A quantum dot of 17 unit cubes in two layers

Layer 1:
· A B · ·
· C D E F
· G · H I
J K · L ·

Layer 2:
· M · · ·
· N O · ·
· P Q · ·
· · · · ·

Layers are stacked along z, with x to the right and y up the page. Bound the lowest eigenvalue λ of the continuum −∇² in the union of A to Q, with ψ = 0 on its surface. Then bound the probabilities of some well-occupied cubes.

Bounds, including those on probabilities, are rounded outwards (lower ones down, upper ones up). Gaps and the probabilities' ranges come from the printed bounds.

Enlarging the dot lowers λ, so the enclosing 5×4×2 box gives λ ≥ π²(1/25 + 1/16 + 1/4) ≥ 3.479. The ball of the same volume 17, with a radius just under 1.5951, lies lower too (Faber–Krahn), so λ ≥ π²/1.5951² ≥ 3.879. Along a wall-to-wall chord of length ℓ, the kinetic energy is at least π²/ℓ² per unit probability. Summed over the axis-parallel chords through a point, 1/ℓ² is 1/16 + 1/16 + 1/4 = 3/8 in C; 1/16 + 1/4 + 1/4 = 9/16 in A and D; 1/9 + 1/4 + 1/4 = 11/18 in N and P; 1/4 + 1/4 + 1/4 = 3/4 in O; 1/16 + 1/9 + 1 = 169/144 in E; 1/16 + 1/4 + 1 = 21/16 in F, G and K; and no less in B, H, I, J, L, M and Q. So λ ≥ 3π²/8 ≥ 3.701.

A plane section, which costs at least its own lowest level (certified separately), can replace two of the chords. Each cube then pays for its section and for the chord normal to it.

normal | sections and their lower bounds | a cheapest cube | λ ≥
x | ACGKMNP 3.49; BDOQ 8.58; EHL 10.96; FI 12.33; J 19.73 | C: 3.49 + π²/16 | 4.10
y | CDEFNO 4.69; ABM, GPQ 9.58; HI, JK 12.33; L 19.73 | C: 4.69 + π²/16 | 5.30
z | ABCDEFGHIJKL 4.27; MNOPQ 4.69 | A: 4.27 + π²/4 | 6.73

The inscribed 1×3×2 box ACGMNP gives λ ≤ 49π²/36 ≤ 13.44. A better trial state mixes the normalized ground states of four boxes, each extended by zero: u₁ on ACGMNP (1×3×2, level 13.44), u₂ on ABCD (2×2×1, level 14.81), u₃ on CDNO (2×1×2, level 14.81) and u₄ on NOPQ (2×2×1, level 14.81). Where they overlap, (∫uᵢuⱼ, ∫∇uᵢ·∇uⱼ) is (0.291, 1.77) for u₁u₂ and u₁u₄; (0.429, 2.60) for u₁u₃; (0.360, 2.67) for u₂u₃ and u₃u₄. These are rounded to the safe side, and ψ = 10u₁ + 5u₂ + 7u₃ + 5u₄ has ∫ψ² ≥ 367.66 and ∫|∇ψ|² ≤ 3901.99, so λ ≤ 10.62.

Hersch's method gives each shared face its own number p, and adds p∫ψ² over that face to the energy on one side and −p∫ψ² on the other, which changes nothing in total. Each cube then separates into intervals with these Robin coefficients at their ends (∞ at walls), and λ is at least the lowest cube's level. The table gives each interval's two coefficients and its ground state, with rounded constants and coordinates measured within the cube, and adds up the exact levels, each rounded down.

cube | x ends: ground state | y | z | level ≥
A | (∞, 0.6): sin(1.88x) | (−0.8, ∞): sin(0.759(1−y)) | (∞, 0.9): sin(1.99z) | 3.53 + 0.57 + 3.97 = 8.07
B | (−0.6, ∞): sin(1.05(1−x)) | (−1.8, ∞): sinh(1.68(1−y)) | (∞, ∞): sin(πz) | 1.10 − 2.82 + 9.86 = 8.14
C | (∞, 0.7): sin(1.92x) | (1.6, 0.8): cos(1.38y − 0.86) | (∞, 0): sin(πz/2) | 3.68 + 1.91 + 2.46 = 8.05
D | (−0.7, 2.7): sin(0.257(1−x) + 0.095) | (∞, 1.8): sin(2.25y) | (∞, 0.2): sin(1.69z) | 0.06 + 5.04 + 2.85 = 7.95
E | (−2.7, 1.6): cosh(2.71(1−x) + 0.68) | (2.7, ∞): sin(2.41(1−y)) | (∞, ∞): sin(πz) | −7.33 + 5.81 + 9.86 = 8.34
F | (−1.6, ∞): sinh(1.43(1−x)) | (−0.9, ∞): sin(0.542(1−y)) | (∞, ∞): sin(πz) | −2.04 + 0.29 + 9.86 = 8.11
G | (∞, ∞): sin(πx) | (2.8, −1.6): sinh(1.56y + 0.63) | (∞, −0.8): sin(0.759z) | 9.86 − 2.44 + 0.57 = 7.99
H | (∞, 2.4): sin(2.36x) | (3.4, −2.7): sinh(2.70y + 1.1) | (∞, ∞): sin(πz) | 5.58 − 7.28 + 9.86 = 8.16
I | (−2.4, ∞): sinh(2.36(1−x)) | (∞, 0.9): sin(1.99y) | (∞, ∞): sin(πz) | −5.56 + 3.97 + 9.86 = 8.27
J | (∞, −3.4): sinh(3.39x) | (∞, ∞): sin(πy) | (∞, ∞): sin(πz) | −11.51 + 9.86 + 9.86 = 8.21
K | (3.4, ∞): sin(2.51(1−x)) | (∞, −2.8): sinh(2.78y) | (∞, ∞): sin(πz) | 6.28 − 7.72 + 9.86 = 8.42
L | (∞, ∞): sin(πx) | (∞, −3.4): sinh(3.39y) | (∞, ∞): sin(πz) | 9.86 − 11.51 + 9.86 = 8.21
M | (∞, ∞): sin(πx) | (−1.6, ∞): sinh(1.43(1−y)) | (−0.9, ∞): sin(0.542(1−z)) | 9.86 − 2.04 + 0.29 = 8.11
N | (∞, 0.6): sin(1.88x) | (0.9, 1.6): cos(1.41y − 0.57) | (0, ∞): cos(πz/2) | 3.53 + 1.99 + 2.46 = 7.98
O | (−0.6, ∞): sin(1.05(1−x)) | (1.7, ∞): sin(2.22(1−y)) | (−0.2, ∞): sin(1.43(1−z)) | 1.10 + 4.94 + 2.05 = 8.09
P | (∞, 0.8): sin(1.96x) | (∞, −0.9): sin(0.542y) | (0.8, ∞): sin(1.96(1−z)) | 3.83 + 0.29 + 3.83 = 7.95
Q | (−0.8, ∞): sin(0.759(1−x)) | (∞, −1.7): sinh(1.55y) | (∞, ∞): sin(πz) | 0.57 − 2.42 + 9.86 = 8.01

Hence λ ≥ 7.95, set by D and P, which beats the planes' 6.73. Subdividing tightens this. Each row below uses the optimal p on its grid for the lower bound, and Rayleigh–Ritz with piecewise triquadratic functions for the upper one. Graded parts grow as 1:3:5 from both ends.

parts per side | numbers p | functions | lower | upper | gap/upper | time
1 | 22 | 45 | 8.04 | 9.41 | 15% | 8 ms
2 equal | 292 | 675 | 8.38 | 9.18 | 8.7% | 40 ms
4 equal | 2800 | 6951 | 8.69 | 9.09 | 4.4% | 0.5 s
4 graded | 2800 | 6951 | 8.79 | 9.06 | 3.0% | 0.5 s
6 graded | 9972 | 25355 | 8.90 | 9.04 | 1.5% | 5.0 s

Add a potential ±v where the ground state has probability P. As a trial state it gives λ(±v) ≤ λ ± vP, so with λ ≤ 9.04, Hersch's lower bounds on λ(+v) and λ(−v) confine P.

place | v | λ(+v) ≥ | λ(−v) ≥ | proved range of P | best trial state
C | 5 | 9.75 | 7.14 | 14.2% to 38.0% | 25.8%
N | 5 | 9.73 | 7.15 | 13.8% to 37.8% | 25.5%
D | 5 | 9.26 | 7.75 | 4.4% to 25.8% | 12.7%